A strict-correlation bound on the ground state of four electrons hopping on 11 sites of a square lattice

A finite lattice model has four spin-½ electrons, at most two per site. The sites are A (0,0), B (1,0), C (2,0), D (0,1), E (1,1), F (2,1), G (0,2), H (1,2), J (2,2), K (3,2), L (1,3):

  A B C
  D E F
  G H J K
    L

The softened Coulomb pair energy 120/√(r² + 2) is rounded to w = 69, 60, 49, 45, 38, 36, 35, 31 at squared distances r² = 1, 2, 4, 5, 8, 9, 10, 13. A pair on one site has w = 85. An attraction −w to each of A, F and J (−85 on the site itself) gives the rounded site energies v = A −168, B −174, C −167, D −163, E −189, F −199, G −143, H −174, J −192, K −160, L −140. With n_i counting the particles on site i, the Hamiltonian is Ĥ = T + Σ v_i n_i + W, where W is the total repulsion and T hops with amplitude −t = −3 along the bonds AB, AD, BC, BE, CF, DE, DG, EF, EH, FJ, GH, HJ, HL, JK. E₀ is its lowest eigenvalue.

Bounds are rounded outwards (lower ones down, upper ones up). Gaps come from the printed numbers.

The pair energies are
   A  B  C  D  E  F  G  H  J  K  L
A 85 69 49 69 60 45 49 45 38 31 35
B    85 69 60 69 60 45 49 45 38 36
C       85 45 60 69 38 45 49 45 35
D          85 69 49 69 60 45 35 45
E             85 69 60 69 60 45 49
F                85 45 60 69 60 45
G                   85 69 49 36 60
H                      85 69 49 69
J                         85 69 60
K                            85 45
L                               85

Upper bounds. Without hopping, a best configuration (list of occupied sites) is ACJJ, with repulsion 49 + 38 + 38 + 49 + 49 + 85 = 308 and site energy −719, so E₀ ≤ −411. A trial vector from diagonalizing 3025 states of least |S_z| gives E₀ ≤ −423.36, with ⟨n⟩ = A 0.98, B 0.21, C 0.33, D 0.08, E 0.16, F 0.59, G 0.02, H 0.19, J 1.13, K 0.30, L 0.01. Gaps are relative to the 12.36 that hopping gains.

Lower bounds. For any potential u, Ĥ = (T + Σ (v_i + u_i) n_i) + (W − Σ u_i n_i). The first part describes free fermions, and is at least the sum of its lowest filled levels, which are rounded down here. The second is classical, and is at least its minimum over the 880 configurations.
1. Take u = 0. The filled levels sum to −2·201.19 − 2·191.80 = −785.98. The classical minimum is 240, at ACKL. So E₀ ≥ −545.98 (gap 992%).
2. Take u = −v, which leaves bare hopping. The filled levels sum to −2·8.72 − 2·5.04 = −27.52. The classical minimum is 308 − 719 = −411, at ACJJ (tied with AFHK). So E₀ ≥ −438.52 (gap 123%).
3. Take the mean field of the trial occupations, Σ_{j≠i} w_ij ⟨n_j⟩ + 42.5⟨n_i⟩, rounded and shifted: u = (0, 47, 33, 37, 66, 52, 16, 47, 24, 24, 11). The filled levels sum to −2·168.92 − 2·168.44 = −674.72. The classical minimum is 282 − 148 = 134, at BEKL. So E₀ ≥ −540.72 (gap 950%).
4. Maximize over u, which is Kohn–Sham theory with the strictly correlated functional, and round: u = (21, 34, 23, 23, 49, 51, 3, 29, 44, 13, 0). The filled levels sum to −2·153.77 − 2·149.95 = −607.44. The classical minimum is 326 − 150 = 176, at ABFJ (tied with 10 others). So E₀ ≥ −431.44 (gap 65%).

Before u is rounded, mixtures of the free ground states and of the classical minima share one density, A 0.84, B 0.26, C 0.22, D 0.18, E 0.21, F 0.64, G 0.03, H 0.25, J 0.97, K 0.39, L 0.01 (uncertified). The determinant of the filled levels is itself a trial state, with energy at most −407.8, which is worse than not hopping at all. The gap of 8.08 has two sources: the trial vector lies 3.89 above step 4's sum of levels and 4.19 above its classical minimum. Eight of the vector's likeliest configurations are
configuration | repulsion W | Σu | W − Σu above its minimum | probability
ACJJ | 49 + 38 + 38 + 49 + 49 + 85 = 308 | 132 | 0 | 0.127
ABJJ | 69 + 38 + 38 + 45 + 45 + 85 = 320 | 143 | 1 | 0.063
ABFJ | 69 + 45 + 38 + 60 + 45 + 69 = 326 | 150 | 0 | 0.061
AEFJ | 60 + 45 + 38 + 69 + 60 + 69 = 341 | 165 | 0 | 0.054
AFJJ | 45 + 38 + 38 + 69 + 69 + 85 = 344 | 160 | 8 | 0.054
ACFJ | 49 + 45 + 38 + 69 + 49 + 69 = 319 | 139 | 4 | 0.053
AFHK | 45 + 45 + 31 + 60 + 60 + 49 = 290 | 114 | 0 | 0.050
ACHJ | 49 + 45 + 38 + 45 + 49 + 69 = 295 | 117 | 2 | 0.044

Changing the hopping, with u optimized anew and each gap relative to that hopping's gain:
t | E₀ ≥, with u = 0 | E₀ ≥, best u | E₀ ≤ | gap
1 | −542.5 | −416.70 | −412.91 | 198%
3 | −546.0 | −431.44 | −423.36 | 65%
5 | −553.3 | −447.80 | −436.81 | 43%
15 | −622.3 | −534.75 | −517.32 | 16%
50 | −928.4 | −849.67 | −828.27 | 5.1%
100 | −1382.0 | −1305.06 | −1282.50 | 2.6%